Eleven impenetrable particles of unequal masses

Point particles of masses 1, 6, 6, 2, 1, 1, 1, 3, 6, 3 and 2 keep that order in a hard box of length 1. H = −Σ(1/mᵢ)∂ᵢ², and ψ vanishes at every contact, so this is a billiard in an 11-simplex. Bound its ground energy E, in units of π².

Bounds are rounded outwards (lower ones down, upper ones up). Percentages come from the printed bounds.

Equal masses m are free fermions with E = 506/m, and adding mass lowers E, so 253/3 ≤ E ≤ 506.

Let s₀, …, s₁₁ be the gaps. Their product φ is positive, and its local energy Hφ/φ, whose minimum is a lower bound (Barta), is 2/(s₀s₁) + 1/(3s₁s₂) + 1/(3s₂s₃) + 1/(s₃s₄) + 2/(s₄s₅) + 2/(s₅s₆) + 2/(s₆s₇) + 2/(3s₇s₈) + 1/(3s₈s₉) + 2/(3s₉s₁₀) + 1/(s₁₀s₁₁). Apply AM–GM with the weights (8, 2, 3, 4, 6, 5, 6, 4, 3, 4, 6)/51. The resulting monomial is least at s = (8, 10, 5, 7, 10, 11, 11, 10, 7, 7, 10, 6)/102, so π²E ≥ 8×51³/(5¹⁰·6¹⁸·7²¹·8²⁰·10⁴⁰·11²²·12¹⁶·18⁶)^(1/51), or E ≥ 157.7.

Dropping the kinetic energy of every (k + 1)-th particle turns it into a wall that may stand anywhere. A block between walls costs e/length², and by Hölder the blocks together cost at least (Σ∛e)³. Unequal blocks are triangles and tetrahedra, certified by finite elements. Their e and all cube roots are rounded down.

k | frozen particles | blocks' masses and e | cost
1 | 1, 3, 5, 7, 9, 11 | (6) 1/6; (2) 1/2; (1) 1; (3) 1/3; (3) 1/3 | (0.550 + 0.793 + 1 + 0.693 + 0.693)³ ≥ 51.85
1 | 2, 4, 6, 8, 10 | (1) 1; (6) 1/6; (1) 1; (1) 1; (6) 1/6; (2) 1/2 | (1 + 0.550 + 1 + 1 + 0.550 + 0.793)³ ≥ 117.1
2 | 1, 4, 7, 10 | (6, 6) 5/6; (1, 1) 5; (3, 6) 1.214; (2) 1/2 | (0.941 + 1.709 + 1.066 + 0.793)³ ≥ 91.67
2 | 2, 5, 8, 11 | (1) 1; (6, 2) 1.555; (1, 1) 5; (6, 3) 1.214 | (1 + 1.158 + 1.709 + 1.066)³ ≥ 120.0
2 | 3, 6, 9 | (1, 6) 2.475; (2, 1) 3.643; (1, 3) 3.111; (3, 2) 2.062 | (1.352 + 1.538 + 1.459 + 1.272)³ ≥ 177.5
3 | 1, 5, 9 | (6, 6, 2) 3.665; (1, 1, 3) 10.12; (3, 2) 2.062 | (1.541 + 2.163 + 1.272)³ ≥ 123.2
3 | 2, 6, 10 | (1) 1; (6, 2, 1) 6.832; (1, 3, 6) 6.090; (2) 1/2 | (1 + 1.897 + 1.826 + 0.793)³ ≥ 167.8
3 | 3, 7, 11 | (1, 6) 2.475; (2, 1, 1) 11.25; (3, 6, 3) 3.907 | (1.352 + 2.240 + 1.575)³ ≥ 137.9
3 | 4, 8 | (1, 6, 6) 5.220; (1, 1, 1) 14; (6, 3, 2) 4.415 | (1.734 + 2.410 + 1.640)³ ≥ 193.5

Each particle moves in k of its k + 1 rows, so E ≥ 51.85 + 117.1 ≥ 168.9, E ≥ (91.67 + 120.0 + 177.5)/2 ≥ 194.5 and E ≥ (123.2 + 167.8 + 137.9 + 193.5)/3 ≥ 207.4. From above, try Πsᵃ, with a power a for each gap.

gap | adjacent Σ1/m | a | Σ(1/m)/(2a − 1) | mean s
s₀ | 1 | 3/2 | 1/2 | 4/48 = 0.083
s₁ | 1 + 1/6 = 7/6 | 3/2 | 7/12 | 4/48 = 0.083
s₂ | 1/6 + 1/6 = 1/3 | 1 | 1/3 | 3/48 = 0.063
s₃ | 1/6 + 1/2 = 2/3 | 5/4 | 4/9 | 3.5/48 = 0.073
s₄ | 1/2 + 1 = 3/2 | 7/4 | 3/5 | 4.5/48 = 0.094
s₅ | 1 + 1 = 2 | 2 | 2/3 | 5/48 = 0.104
s₆ | 1 + 1 = 2 | 2 | 2/3 | 5/48 = 0.104
s₇ | 1 + 1/3 = 4/3 | 7/4 | 8/15 | 4.5/48 = 0.094
s₈ | 1/3 + 1/6 = 1/2 | 5/4 | 1/3 | 3.5/48 = 0.073
s₉ | 1/6 + 1/3 = 1/2 | 5/4 | 1/3 | 3.5/48 = 0.073
s₁₀ | 1/3 + 1/2 = 5/6 | 3/2 | 5/12 | 4/48 = 0.083
s₁₁ | 1/2 | 5/4 | 1/3 | 3.5/48 = 0.073

With Σ(2a + 1) = 48 and the fourth column's sum, Dirichlet's integral gives π²E ≤ 47×46×(517/90)/4. A polynomial factor improves on it:

degree | terms | E ≤ | excess over 207.4 | time
0 | 1 | 314.6 | 52% | 7 ms
1 | 12 | 311.2 | 50% | 7 ms
2 | 78 | 286.8 | 38% | 10 ms
3 | 364 | 279.5 | 35% | 0.3 s

So 207.4 ≤ E ≤ 279.5, where the lower bound is that of k = 3. The last trial state has the mean gaps (0.083, 0.087, 0.061, 0.075, 0.099, 0.109, 0.109, 0.095, 0.068, 0.068, 0.079, 0.067).